Moment hierarchy for the transverse-field Ising ferromagnet on a bond-depleted body-centred cubic lattice, J = (−1, −0.6, −0.2, −0.2), h = 4

Spins 1/2 with Pauli matrices X, Y, Z sit on an infinite body-centred cubic lattice with 1/6 of its bonds removed. Its 3D cell has three sites (A1, A2, B), and B(1,1,0) is B shifted by (1,1,0) cells. Each cell's ten bonds form four symmetry classes:
class 1, J₁ = −1: A1–B, A1–B(1,1,0), A2–B(1,0,1), A2–B(0,−1,1) (making one-dimensional strands)
class 2, J₂ = −0.6: A1–A2(−1,0,0), A1–A2(0,1,0) (making chains)
class 3, J₃ = −0.2: A1–A2, A1–A2(−1,1,0) (making chains)
class 4, J₄ = −0.2: A1–B(0,1,0), A2–B(0,0,1) (making three-site paths)
H = Σ J ZᵢZⱼ − h Σ Xᵢ counts each bond once, with h = 4. Bound the ground-state energy per site, e.

Bounds and proved ranges are rounded outwards (lower ends down, upper ends up). Gaps and percentages come from the printed numbers.

Let z₁, z₂, z₃, z₄ be the means of ⟨ZZ⟩ over each class and x(A), x(B) those of ⟨X⟩ over each letter's sites. Then e = −(4/3)z₁ − 0.4 z₂ − (2/15)z₃ − (2/15)z₄ − (8/3)x(A) − (4/3)x(B). A site's X term anticommutes with its half of its bonds, of norm 1.9 at an A site and 2.2 at a B site. Their squares add, so e ≥ −(2/3)√(4² + 1.9²) − (1/3)√(4² + 2.2²) ≥ −4.4740.

Any state bounds e from above. These repeat a unit along the given cell vectors, perhaps with commuting or disjoint gates on top, so that interval arithmetic can evaluate them on the infinite lattice.
optimized unit | repeated by | e ≤
three unentangled spins | (1,0,0) (0,1,0) (0,0,1) | −4.0000
three spins with 10 commuting gates exp(−iθSᶻSᶻ), one a bond, in local axes | (1,0,0) (0,1,0) (0,0,1) | −4.0985
one 15-site cluster | (1,1,−1) (1,0,1) (1,−2,0) | −4.0771
one 15-site cluster joined by three 4-site and one 3-site gate | (2,2,−1) (1,−1,0) (0,1,1) | −4.0955

The matrix ⟨P†Q⟩ over any list of operators is positive semidefinite in every state. A ground state averaged over symmetries keeps its energy, so entries can be equated under translations and 4 point operations, and many vanish or coincide by spin symmetries and time reversal. Optimizing over the remaining entries, or moments, is a semidefinite program, whose dual certificate is verified in interval arithmetic. Lists are centred on A1 and B, with 1 included, and reach is the sum of an operator's sites' distances from the centre, in bonds. For example, with A1, B, A2(−1,0,0), A2 as sites 0 to 3, the matrix's real part includes
P \ Q | Z₀ | Z₁ | Z₂ | Z₃ | iY₀
Z₀ | 1 | z₁ | z₂ | z₃ | x(A)
Z₁ | z₁ | 1 | ⟨Z₁Z₂⟩ | ⟨Z₁Z₃⟩ | 0
Z₂ | z₂ | ⟨Z₁Z₂⟩ | 1 | ⟨Z₂Z₃⟩ | 0
Z₃ | z₃ | ⟨Z₁Z₃⟩ | ⟨Z₂Z₃⟩ | 1 | 0
iY₀ | x(A) | 0 | 0 | 0 | 1

rung | operators added (how many at each centre) | moments | e ≥ | relative gap to −4.0985 | seconds
1 | X, Y, Z to reach 1 (24+21); H's own bond strings to reach 1 (7+6) | 85 | −4.1655 | 1.6% | <0.1
2 | X, Y, Z to reach 2 (93+87) | 380 | −4.1162 | 0.43% | 0.1
3 | other Pauli strings on bonds to reach 1 (56+48) | 1015 | −4.1131 | 0.36% | 0.6
4 | X, Y, Z to reach 3 (249+243); H's own bond strings to reach 3 (46+42) | 3660 | −4.1090 | 0.26% | 14

Starting from rung 3's −4.1131, each group of operators is either dropped or extended by one shell, and the extensions' gains were used to choose rung 4:
operators | e ≥ if dropped | next reach (how many) | moments | e ≥ if extended
X, Y, Z | −4.1657 | 3 (249+243) | 2772 | −4.1090
H's own bond strings | −4.1131 | 3 (46+42) | 1792 | −4.1131
other Pauli strings on bonds | −4.1162 | not run | – | –
Dropping X, Y, Z costs most, 0.0526 or 360% of that rung's gap. Of the extensions that were run, that of X, Y, Z gains most, 0.0041 or 28% of that rung's gap.

Rung 4 raises the −4.4740 found by hand to −4.1090, with a separate certificate that isn't printed. So −4.1090 ≤ e ≤ −4.0985, which is 0.0985 to 0.1090 below the unentangled state's −4.0000. Quantum Monte Carlo on 1152 sites at temperature 1/10 gives an uncertified −4.1066 ± 0.0014. Minimizing and maximizing a mean under rung 3 and e ≤ −4.0985 bounds it too.
symmetry-averaged mean | rung 4, uncertified | best trial state | proved range
z₁ | 0.145 | 0.118 | 0.090 to 0.240
z₂ | 0.095 | 0.071 | 0.019 to 0.208
z₃ | 0.037 | 0.023 | not run
z₄ | 0.040 | 0.023 | not run
x(A) | 0.970 | 0.980 | not run
x(B) | 0.960 | 0.971 | 0.900 to 0.985
ZZ on A1–A1(1,0,0) (2 steps) | 0.021 | not run | −0.046 to 0.139
ZZ on A1–B(0,0,1) (2 steps) | 0.045 | not run | −0.038 to 0.178
ZZ on A1–B(1,0,0) (3 steps) | 0.015 | not run | −0.075 to 0.156
ZZ on A1–A1(0,0,1) (3 steps) | 0.023 | not run | not run
ZZ on A1–A2(1,0,−1) (4 steps) | 0.006 | not run | not run

At other values of h, rung 3 and a state with commuting gates, its repeating unit and angles chosen afresh for each row, give these bounds, beside some of the rung's uncertified means:
h | e ≥ | e ≤ | relative gap | x(A) | x(B) | ZZ on A1–A1(1,0,0)
1 | −2.1278 | −2.1260 | 0.085% | 0.27 | 0.24 | 0.93
2 | −2.5215 | −2.5095 | 0.48% | 0.55 | 0.51 | 0.70
3 | −3.1987 | −3.1680 | 0.97% | 0.83 | 0.80 | 0.29
5 | −5.0859 | −5.0797 | 0.12% | 0.98 | 0.98 | 0.01
6 | −6.0702 | −6.0668 | 0.056% | 0.99 | 0.98 | 0.01
8 | −8.0517 | −8.0504 | 0.016% | 0.99 | 0.99 | 0.004